Cutting a C₂₁H₁₁ cation with one pentagon and five hexagons into fragments: lower bounds in the extended Hubbard model

The neutral parent is C₂₁H₁₁, with the SMILES [CH]1C=C2c3cccc4ccc5cc6cccc1c6c2c5c34. Its 21 carbons, numbered in that order, have one π orbital each, and the 26 bonds are 1–2–…–21, 1–17, 3–19, 4–21, 8–21, 11–20 and 13–18. The Hamiltonian is H = −t Σ hᵢⱼ + U Σ nᵢ↑nᵢ↓ + V Σ (nᵢ − 1)(nⱼ − 1), where hᵢⱼ = Σσ (c†ᵢσ cⱼσ + h.c.) hops along a bond. Here t = 1, U = 12 and V = 1.5 on the bonds, so energies are in units of t.

We bound E₀, the lowest energy of this finite lattice model with 20 π electrons, using interacting pieces of at most six atoms.

Bounds are rounded outwards (lower ones down, upper ones up). Gaps and percentages come from the printed numbers.

From above, the best determinant found, which breaks spin symmetry with |n↑ − n↓| up to 0.96, gives −6.051 and a matrix-product state of bond dimension 300 gives E₀ ≤ −8.297, with a hopping energy of −13.7. For a lower bound, put xᵢ = nᵢ − 1 and qᵢ = xᵢ²/2. Since Σxᵢ = −1, the on-site terms equal 12Σqᵢ − 6, and any multiple μ(Σxᵢ + 1) can be subtracted. If H is cut into pieces, E₀ is at least the sum of their lowest eigenvalues, each taken over all electron numbers N and spins S (Anderson's bound).

Start with the bonds. Each term is shared equally among those of the 26 pieces that contain it. Here μ = −5.4, which leaves a constant of −0.6. Like pieces share a row.

piece | how many | N, S | energy ≥
−h₁₂ + 6(q₁ + q₂) + 2.7(x₁ + x₂) + 1.5x₁x₂ | 6 | 2, 0 | −0.761
−h₁,₁₇ + 6q₁ + 4q₁₇ + 2.7x₁ + 1.8x₁₇ + 1.5x₁x₁₇ | 10 | 2, 0 | −0.940
−h₃₄ + 4(q₃ + q₄) + 1.8(x₃ + x₄) + 1.5x₃x₄ | 10 | 2, 0 | −1.109

So E₀ ≥ −0.6 − 6×0.761 − 10×0.940 − 10×1.109 = −25.656. The pieces' ground states disagree: ⟨q₁⟩ is 0.063 in {1, 2} but 0.093 in {1, 17} (the trial state has 0.039). Moving a little of a term to the piece where it contributes the higher energy raises the sum.

The next table tunes the shares, then adds a free-electron piece that spans the whole graph (its minimum is −Σ|one-electron levels|), and then lets overlapping pieces trade terms Sᵢ·Sⱼ, xᵢxⱼ and longer hops that cancel in the sum. Each entry has its own tuned μ.

pieces | how many | atoms in each | equal | tuned | free piece | trades | gap/hopping energy | seconds
bonds | 26 | 2 | −25.54 | −25.38 | −21.84 | −21.84 | 99% | 6.1
stars (an atom and its neighbours) | 21 | 3–4 | −13.90 | −11.89 | −11.89 | −11.82 | 26% | 11
connected triples | 41 | 3 | −16.10 | −14.58 | −14.58 | −14.50 | 45% | 20
pentagons and hexagons | 6 | 5–6 | −11.24 | −11.09 | −11.09 | −11.07 | 20% | 26
bonds with all their neighbours | 26 | 4–6 | −13.08 | −10.85 | −10.85 | −10.59 | 17% | 190

For the bonds with all their neighbours, the three steps remove 47%, 0% and 5% of the equal shares' gap.

Here is a whole certificate on the pentagons and hexagons, with the shares from the column “tuned” rounded. Here μ = −4.2, which leaves a constant of −1.8. A piece's slack is its mean in the trial state less its bound.

piece | copies | N, S | energy ≥ | slack
−(h₁₂ + h₁,₁₇ + h₂₃) − 0.3h₃,₁₉ − 0.6h₁₇,₁₈ − 0.4h₁₈,₁₉ + 12(q₁ + q₂) + 5.2q₃ + 6.2q₁₇ + 4q₁₈ + 3.5q₁₉ + 4.2(x₁ + x₂) + 2.3x₃ + 2.1x₁₇ + 1.4x₁₈ + 1.2x₁₉ + 1.5(x₁x₂ + x₁x₁₇ + x₂x₃) + 1.1x₃x₁₉ + 0.4x₁₇x₁₈ + x₁₈x₁₉ | 1 | 5, 1/2 | −1.600 | 0.472
−h₃₄ − 0.7(h₃,₁₉ + h₄,₂₁) − 0.5h₁₉,₂₀ − 0.6h₂₀,₂₁ + 6.8q₃ + 6.7q₄ + 3.3q₁₉ + 4.5q₂₀ + 4.1q₂₁ + 1.9x₃ + 2.1x₄ + 1.1x₁₉ + 1.4(x₂₀ + x₂₁) + 1.5x₃x₄ + 0.4(x₃x₁₉ + x₁₉x₂₀) + 0.2(x₄x₂₁ + x₂₀x₂₁) | 1 | 5, 1/2 | −1.350 | 0.668
−(h₄₅ + h₅₆ + h₆₇ + h₇₈) − 0.3h₄,₂₁ − 0.4h₈,₂₁ + 5.3q₄ + 12(q₅ + q₆ + q₇) + 5.8q₈ + 3.2q₂₁ + 2.1x₄ + 4.2(x₅ + x₆ + x₇) + 2x₈ + 1.1x₂₁ + 1.5(x₄x₅ + x₅x₆ + x₆x₇ + x₇x₈) + 1.3x₄x₂₁ + x₈x₂₁ | 1 | 5, 1/2 | −1.609 | 0.359
−(h₈₉ + h₉,₁₀ + h₁₀,₁₁) − 0.6h₈,₂₁ − 0.5h₁₁,₂₀ − 0.4h₂₀,₂₁ + 6.2(q₈ + q₁₁) + 12(q₉ + q₁₀) + 3.8q₂₀ + 4.7q₂₁ + 2.2x₈ + 4.2(x₉ + x₁₀) + 2.3x₁₁ + 1.4x₂₀ + 1.7x₂₁ + 1.5(x₈x₉ + x₉x₁₀ + x₁₀x₁₁) + 0.5x₈x₂₁ + 0.6x₁₁x₂₀ + 1.3x₂₀x₂₁ | 1 | 5, 1/2 | −1.598 | 0.511
−(h₁₁,₁₂ + h₁₂,₁₃) − 0.5(h₁₁,₂₀ + h₁₉,₂₀) − 0.6(h₁₃,₁₈ + h₁₈,₁₉) + 5.8q₁₁ + 12q₁₂ + 6q₁₃ + 4.5q₁₈ + 5.2q₁₉ + 3.7q₂₀ + 1.9(x₁₁ + x₁₃ + x₁₉) + 4.2x₁₂ + 1.6x₁₈ + 1.4x₂₀ + 1.5(x₁₁x₁₂ + x₁₂x₁₃) + 0.9x₁₁x₂₀ + 0.7x₁₃x₁₈ + 0.5x₁₈x₁₉ + 1.1x₁₉x₂₀ | 1 | 5, 1/2 | −1.646 | 0.548
−(h₁₃,₁₄ + h₁₄,₁₅ + h₁₅,₁₆ + h₁₆,₁₇) − 0.4(h₁₃,₁₈ + h₁₇,₁₈) + 6q₁₃ + 12(q₁₄ + q₁₅ + q₁₆) + 5.8q₁₇ + 3.5q₁₈ + 2.3x₁₃ + 4.2(x₁₄ + x₁₅ + x₁₆) + 2.1x₁₇ + 1.2x₁₈ + 1.5(x₁₃x₁₄ + x₁₄x₁₅ + x₁₅x₁₆ + x₁₆x₁₇) + 0.8x₁₃x₁₈ + 1.1x₁₇x₁₈ | 1 | 5, 1/2 | −1.597 | 0.345

So E₀ ≥ −1.8 − 1.600 − 1.350 − 1.609 − 1.598 − 1.646 − 1.597 = −11.200. The slacks add up to 2.903, which is this certificate's gap, and 23% of that lies in the piece on {3, 4, 19, 20, 21}. The best entry in the table of all the cuts gives −10.59 ≤ E₀ ≤ −8.297.